The mixture A₂₀B₃ in a two-dimensional trap, with Gaussian forces

20 bosons A of mass 3 and three bosons B of mass 4 move in ℝ², each with p²/2m + ½mx² (ħ = ω = 1). A pair at distance r has V = 0.1 exp(−r²) for AA, V = 0.1 exp(−r²) for AB and V = 0.1 exp(−r²) for BB. E is the ground-state energy.

Bounds, including those on the pairs' levels, are rounded outwards (lower ones down, upper ones up). The gap and percentages come from the printed numbers.

The total mass is 60 + 12 = 72. Post's identity makes H − 1 a sum of pair terms ½wp² + ½kr² + V, with k = mm′/72 and w = (m + m′)²/(72mm′). Bazley's projection certifies their levels.
pair | number | k | w | √(wk) | first order | level ≥
AA | 190 | 1/8 | 1/18 | 0.08333 | 0.0833 + 0.0600 | 0.1391
AB | 60 | 1/6 | 49/864 | 0.09722 | 0.0972 + 0.0632 | 0.1570
BB | 3 | 2/9 | 1/18 | 0.1111 | 0.1111 + 0.0667 | 0.1751
So E ≥ 1 + 190 × 0.1391 + 60 × 0.1570 + 3 × 0.1751 = 37.3743.

The internal kinetic energy of A₂₀ and B₃ can be reshared, since any normalized mix of pᵢ − P/N, pⱼ − P′/N′ and two species' relative momentum is conjugate to r, with P and P′ their total momenta. A share s from N bosons of total mass M gives like pairs w = 4s/M, and n unlike pairs √w = Σ√(s(N − 1)²/Mn) + √((M + M′)²/72MM′n). A gives 0.82 (was 5/6) to AA and 0.18 (was 1/6) to AB; B gives 0.82 (was 5/6) to AB and 0.18 (was 1/6) to BB (0.22 s to optimize).
pair | w, rounded down | √(wk) | first order | level ≥
AA | 0.82 × 1/15 ≥ 0.054666 | 0.08266 | 0.0827 + 0.0602 | 0.1386
AB | [√(0.18 × 361/3600) + √(0.82 × 1/180) + √(1/600)]² ≥ 0.058888 | 0.09907 | 0.0991 + 0.0627 | 0.1585
BB | 0.18 × 1/3 ≥ 0.060000 | 0.1155 | 0.1155 + 0.0658 | 0.1787
Now E ≥ 1 + 190 × 0.1386 + 60 × 0.1585 + 3 × 0.1787 = 37.3801.

From above take exp(−½Σar²), with a = 0.093 for AA, 0.13 for AB and 0.18 for BB. A pair has ⟨r²⟩ = R and ⟨exp(−r²)⟩ = (1 + R)^(−1), where R is its resistance in a network of conductances a. Modes within A have stiffness 20 × 0.093 + 3 × 0.13 = 2.25 and within B have stiffness 20 × 0.13 + 3 × 0.18 = 3.14. Energies are rounded up.
pair | R | (1/2)a(1/m + 1/m′) | (1/2)kR | ⟨V⟩ | all such pairs
AA | 2/2.25 ≈ 0.88889 | 0.031000 | 0.055556 | 0.052942 | 26.504620
AB | (19/20)/2.25 + (2/3)/3.14 + 1/7.800 ≈ 0.76274 | 0.037917 | 0.063562 | 0.056730 | 9.492540
BB | 2/3.14 ≈ 0.63694 | 0.045000 | 0.070772 | 0.061090 | 0.530586
With the centre of mass, E ≤ 37.5278.

So 37.3801 ≤ E ≤ 37.5278. The gap 0.1477 is 1.1% of the trial state's Σ|⟨V⟩| = 13.6, and resharing closed 4% of Post's. Gaussians of the unrounded widths overshoot the reshared levels by totals of 0.1230 for AA, 0.0237 for AB and 0.0008 for BB, leaving 0.0002 for the trial state's extra kinetic energy and rounding.

Changing only AB gives:
V for AB | A's share to AB | Post | reshared | upper
−0.1 exp(−r²) | 0.361 | 29.832 | 30.243 | 30.385
0.05 exp(−r²) | 0.23 | 35.634 | 35.666 | 35.802
0.2 exp(−r²) | 0.11 | 40.494 | 40.543 | 40.831